Temple–Kato bounds from the top down for a hindered plane rotor

(a) A plane rotor has H = −d²/dθ² + V with V = −2 cos θ + (1/20) cos 2θ, on 2π-periodic functions and in units of its rotational constant. E₀ < E₁ < … are its levels among states odd in θ. Starting from a crude lower bound on E₂, enclose E₁ and then E₀.
(b) As in (a), with V = −2 cos θ + 2 cos 2θ.

Bounds are rounded outwards (lower ones down, upper ones up), and energy variances are rounded up. Gaps and percentages come from the rounded numbers as printed.

(a) Writing ψ = f(θ) sin θ turns H into −∇² + V on f, where ∇²f = f″ + 2f′ cot θ, with weight sin²θ, and V gains the constant 1. With c = cos θ ∈ [−1, 1] and the constant 1 included, V = c²/10 − 2c + 19/20.

Without V, level n is n(n + 2). Since
  V + 19/20 = c²/10 − 2c + 19/10 = (1 − c)(19/10 − c/10) ≥ 0
min–max gives E₂ ≥ 8 − 19/20 = 141/20 > 7.

Write η for a state's mean energy and σ² for its variance. For χ = −4/15 + c + 2c²/5, (H − 4)χ = c⁴/25 − 7c³/10 − 7c²/150 + 29c/60 + 1/75. Averaging over the normalized measure, ⟨cⁿ⁺²⟩/⟨cⁿ⟩ = (n + 1)/(n + 4) and odd moments vanish, so ⟨c²⟩ = 1/4, ⟨c⁴⟩ = 1/8, ⟨c⁶⟩ = 5/64 and ⟨c⁸⟩ = 7/128. Then
  ‖χ‖² = ⟨4c⁴/25 + 4c³/5 + 59c²/75 − 8c/15 + 16/225⟩ = 1/50 + 59/300 + 16/225 = 259/900
  (χ, (H − 4)χ) = ⟨2c⁶/125 − 6c⁵/25 − 547c⁴/750 + c³/3 + 451c²/900 − 26c/225 − 4/1125⟩ = 1/800 − 547/6000 + 451/3600 − 4/1125 = 229/7200
  ‖(H − 4)χ‖² = ⟨c⁸/625 − 7c⁷/125 + 3647c⁶/7500 + 13c⁵/125 − 3788c⁴/5625 − 287c³/4500 + 6971c²/30000 + 29c/2250 + 1/5625⟩ = 7/80000 + 3647/96000 − 947/11250 + 6971/120000 + 1/5625 = 1947/160000
so η₁ = 4 + (229/7200)/(259/900) = 8517/2072 and σ₁² = (1947/160000)/(259/900) − (229/2072)² < 0.0301. As (H − E₁)(H − 7) ≥ 0, E₁ ≥ 8517/2072 − 0.0301/(7 − 8517/2072) > 4.1001.

Now E₁ ≥ 4 serves in Temple's inequality for the lowest level. For f = 1 + 2c/3, (H − 1)f = c³/15 − 37c²/30 − c/30 − 1/20. With the same moments,
  ‖f‖² = ⟨4c²/9 + 4c/3 + 1⟩ = 1/9 + 1 = 10/9
  (f, (H − 1)f) = ⟨2c⁴/45 − 34c³/45 − 113c²/90 − c/15 − 1/20⟩ = 1/180 − 113/360 − 1/20 = −43/120
  ‖(H − 1)f‖² = ⟨c⁶/225 − 37c⁵/225 + 91c⁴/60 + 17c³/225 + 28c²/225 + c/300 + 1/400⟩ = 1/2880 + 91/480 + 7/225 + 1/400 = 1073/4800
so η = 1 + (−43/120)/(10/9) = 271/400 and σ² = (1073/4800)/(10/9) − (129/400)² < 0.0972. Thus E₀ ≥ 271/400 − 0.0972/(4 − 271/400) > 0.6482.

Since E₀ ≤ 271/400, also (H − 271/400)(H − E₁) ≥ 0, and χ gives Kato's E₁ ≤ 8517/2072 + 0.0301/(8517/2072 − 271/400) < 4.1193.

So 0.6482 ≤ E₀ ≤ 0.6775, a gap of 1.1% of the height above the bottom of the well (2.62). Numerically (uncertified) E₀ ≈ 0.66564. On the same scale the lower bound misses it by 0.67%, and the upper by 0.45%. The interval 4.1001 ≤ E₁ ≤ 4.1193, around the numerical 4.10860, is 0.56% of the numerical spacing.

(b) With c = cos θ ∈ [−1, 1] and the constant 1 included, V = 4c² − 2c − 1.

Without V, level n is n(n + 2). Since
  V + 5/4 = 4c² − 2c + 1/4 = 4(c − 1/4)² ≥ 0
min–max gives E₂ ≥ 8 − 5/4 = 27/4.

For χ = −1/4 + c + c²/2, (H − 4)χ = 2c⁴ + 3c³ − 3c²/2 − 3c/2 + 1/4. Averaging over the normalized measure, ⟨cⁿ⁺²⟩/⟨cⁿ⟩ = (n + 1)/(n + 4) and odd moments vanish, so ⟨c²⟩ = 1/4, ⟨c⁴⟩ = 1/8, ⟨c⁶⟩ = 5/64 and ⟨c⁸⟩ = 7/128. Then
  ‖χ‖² = ⟨c⁴/4 + c³ + 3c²/4 − c/2 + 1/16⟩ = 1/32 + 3/16 + 1/16 = 9/32
  (χ, (H − 4)χ) = ⟨c⁶ + 7c⁵/2 + 7c⁴/4 − 3c³ − c² + 5c/8 − 1/16⟩ = 5/64 + 7/32 − 1/4 − 1/16 = −1/64
  ‖(H − 4)χ‖² = ⟨4c⁸ + 12c⁷ + 3c⁶ − 15c⁵ − 23c⁴/4 + 6c³ + 3c²/2 − 3c/4 + 1/16⟩ = 7/32 + 15/64 − 23/32 + 3/8 + 1/16 = 11/64
so η₁ = 4 + (−1/64)/(9/32) = 71/18 and σ₁² = (11/64)/(9/32) − (1/18)² = 197/324. As (H − E₁)(H − 27/4) ≥ 0, E₁ ≥ 71/18 − (197/324)/(27/4 − 71/18) = 753/202 > 3.7277.

Now E₁ ≥ 11/3 serves in Temple's inequality for the lowest level. For f = 1 + c/3 − c²/3, Hf = −4c⁴/3 + 2c³ + c² − 4c/3 − 1/3. With the same moments,
  ‖f‖² = ⟨c⁴/9 − 2c³/9 − 5c²/9 + 2c/3 + 1⟩ = 1/72 − 5/36 + 1 = 7/8
  (f, Hf) = ⟨4c⁶/9 − 10c⁵/9 − c⁴ + 25c³/9 + 2c²/3 − 13c/9 − 1/3⟩ = 5/144 − 1/8 + 1/6 − 1/3 = −37/144
  ‖Hf‖² = ⟨16c⁸/9 − 16c⁷/3 + 4c⁶/3 + 68c⁵/9 − 31c⁴/9 − 4c³ + 10c²/9 + 8c/9 + 1/9⟩ = 7/72 + 5/48 − 31/72 + 5/18 + 1/9 = 23/144
so η = (−37/144)/(7/8) = −37/126 and σ² = (23/144)/(7/8) − (37/126)² < 0.0964. Thus E₀ ≥ −37/126 − 0.0964/(11/3 + 37/126) > −0.3180.

Since E₀ ≤ −37/126, also (H + 37/126)(H − E₁) ≥ 0, and χ gives Kato's E₁ ≤ 71/18 + (197/324)/(71/18 + 37/126) = 39293/9612 < 4.0880.

So −0.3180 ≤ E₀ ≤ −0.2936, a gap of 1.3% of the height above the bottom of the well (1.95). Numerically (uncertified) E₀ ≈ −0.30307. On the same scale the lower bound misses it by 0.77%, and the upper by 0.49%. The interval 3.7277 ≤ E₁ ≤ 4.0880, around the numerical 3.90776, is 8.6% of the numerical spacing.